A particle in a floor plan of 16 rectangles

· · A · · ·
B C D E · ·
F G H I J K
L M N · · ·
· O P · · ·

The columns are 3, 3, 2, 1, 2 and 3 wide, and the rows, from the top, 3, 2, 2, 2 and 3 high. Bound the lowest eigenvalue λ of the continuum −∇² in the lettered region, with ψ = 0 on its walls. Which shared edges matter most to the lower bound?

Bounds are rounded outwards (lower ones down, upper ones up). Gaps and losses come from the printed bounds.

Enlarging the region lowers λ, so the enclosing 14×12 box gives λ ≥ π²(1/196 + 1/144) ≥ 0.1188. Rounding it into a disc of the same area 83 also lowers it (Faber–Krahn), so λ ≥ 2.4048²π/83 ≥ 0.2188. Along a wall-to-wall chord of length ℓ, the kinetic energy is at least π²/ℓ² per unit probability. Summed over the axis-parallel chords through a point, 1/ℓ² is 1/196 + 1/144 = 85/7056 in H; 1/196 + 1/81 = 277/15876 in G; 1/144 + 1/81 = 25/1296 in D; 1/144 + 1/64 = 13/576 in N; 1/81 + 1/81 = 2/81 in C; 1/81 + 1/64 = 145/5184 in M; and no less in A, B, E, F, I, J, K, L, O and P. So λ ≥ 85π²/7056 ≥ 0.1188.

The inscribed 8×6 rectangle BCDFGHLMN gives λ ≤ 25π²/576 ≤ 0.4284. A better trial state mixes the normalized ground states of three rectangles, each extended by zero: u₁ on BCDFGHLMN (8×6, level 0.4284), u₂ on CDGHMNOP (5×9, level 0.5167) and u₃ on BCDEFGHI (9×4, level 0.7387). Where they overlap, (∫uᵢuⱼ, ∫∇uᵢ·∇uⱼ) is (0.618, 0.171) for u₁u₂; (0.792, 0.314) for u₁u₃; (0.431, 0.106) for u₂u₃. These are rounded to the safe side, and ψ = 10u₁ + 6u₂ + u₃ has ∫ψ² ≥ 232.172 and ∫|∇ψ|² ≤ 90.2519, so λ ≤ 0.3888.

Hersch's method gives each shared edge its own number p, and adds p∫ψ² over that edge to the energy on one side and −p∫ψ² on the other, which changes nothing in total. Each rectangle then separates into intervals with these Robin coefficients at their ends (∞ at walls), and λ is at least the lowest rectangle's level. The table gives each interval's two coefficients and its ground state, with rounded constants and coordinates measured within the rectangle, and adds up the exact levels, each rounded down.

rectangle | x ends: ground state | y ends: ground state | level ≥
A | (∞, ∞): sin(πx/2) | (−1.46, ∞): sinh(1.46(3−y)) | 2.467 − 2.131 = 0.336
B | (∞, −0.2): sin(0.351x) | (−0.36, ∞): sin(0.446(2−y)) | 0.123 + 0.198 = 0.321
C | (0.2, 0.08): cos(0.291x − 0.60) | (−0.33, ∞): sin(0.488(2−y)) | 0.084 + 0.238 = 0.322
D | (−0.08, 0.85): sin(0.453(2−x) + 0.49) | (−0.27, 1.46): sin(0.332(2−y) + 0.22) | 0.205 + 0.110 = 0.315
E | (−0.85, ∞): sin(0.661(1−x)) | (−0.57, ∞): sinh(0.329(2−y)) | 0.436 − 0.108 = 0.328
F | (∞, −0.24): sin(0.297x) | (0.15, 0.36): cos(0.476y − 0.31) | 0.088 + 0.226 = 0.314
G | (0.24, 0.22): cos(0.370x − 0.58) | (0.08, 0.33): cos(0.424y − 0.19) | 0.137 + 0.179 = 0.316
H | (−0.22, 0.95): sin(0.322(2−x) + 0.33) | (0.19, 0.27): cos(0.461y − 0.39) | 0.103 + 0.212 = 0.315
I | (−0.95, 1.46): sinh(0.869(1−x) + 0.69) | (∞, 0.57): sin(1.04y) | −0.755 + 1.074 = 0.319
J | (−1.46, 1.46): exp(−1.46x) | (∞, ∞): sin(πy/2) | −2.132 + 2.467 = 0.335
K | (−1.46, ∞): sinh(1.46(3−x)) | (∞, ∞): sin(πy/2) | −2.131 + 2.467 = 0.336
L | (∞, −0.46): sinh(0.370x) | (∞, −0.15): sin(0.676y) | −0.137 + 0.457 = 0.320
M | (0.46, 0.25): cos(0.441x − 0.81) | (0.46, −0.08): cos(0.348y − 0.92) | 0.194 + 0.121 = 0.315
N | (−0.25, ∞): sin(0.583(2−x)) | (0.25, −0.19): sinh(0.130y + 0.57) | 0.339 − 0.017 = 0.322
O | (∞, 0.33): sin(0.675x) | (∞, −0.46): sinh(0.370y) | 0.455 − 0.137 = 0.318
P | (−0.33, ∞): sin(0.488(2−x)) | (∞, −0.25): sin(0.282y) | 0.238 + 0.079 = 0.317

Hence λ ≥ 0.314, set by F. Subdividing tightens this. Each row below uses the optimal p on its grid for the lower bound, and Rayleigh–Ritz with piecewise biquadratic functions for the upper one. Graded parts grow as 1:3:5:… from both ends.

parts per side | numbers p | functions | lower | upper | gap/upper | time
1 | 21 | 43 | 0.317 | 0.339 | 6.5% | 6 ms
2 equal | 106 | 213 | 0.324 | 0.337 | 3.9% | 20 ms
4 equal | 468 | 937 | 0.3298 | 0.3352 | 1.6% | 40 ms
8 equal | 1960 | 3921 | 0.3324 | 0.3348 | 0.72% | 0.1 s
8 graded | 1960 | 3921 | 0.3333 | 0.3346 | 0.39% | 0.1 s
16 graded | 8016 | 16033 | 0.33421 | 0.33456 | 0.10% | 0.7 s

The certificate's 0.314 closes 82% of the gap between Faber–Krahn's 0.2188 and the upper bound 0.33456.

The undivided rectangles give 0.3176 with optimal p. Here one edge at a time is held at p = 0, a plain Neumann cut, and the others are re-optimized.

edge | size of its best p | λ ≥ | loss
M–O | 0.46 | 0.2755 | 0.0421
C–G | 0.33 | 0.2795 | 0.0381
H–I | 0.95 | 0.2919 | 0.0257
L–M | 0.46 | 0.2919 | 0.0257
A–D | 1.47 | 0.3030 | 0.0146
F–G | 0.24 | 0.3031 | 0.0145
M–N | 0.26 | 0.3044 | 0.0132
G–H | 0.22 | 0.3050 | 0.0126
B–F | 0.36 | 0.3054 | 0.0122
D–E | 0.86 | 0.3076 | 0.0100
O–P | 0.32 | 0.3100 | 0.0076
D–H | 0.27 | 0.3103 | 0.0073
G–M | 0.08 | 0.3122 | 0.0054
I–J | 1.47 | 0.3128 | 0.0048

No other edge costs more than the last row. The largest p, 1.47 at A–D (tied with two others), isn't the most needed: its two rectangles hold 3.1% of the best trial state, and those of M–O hold 27%.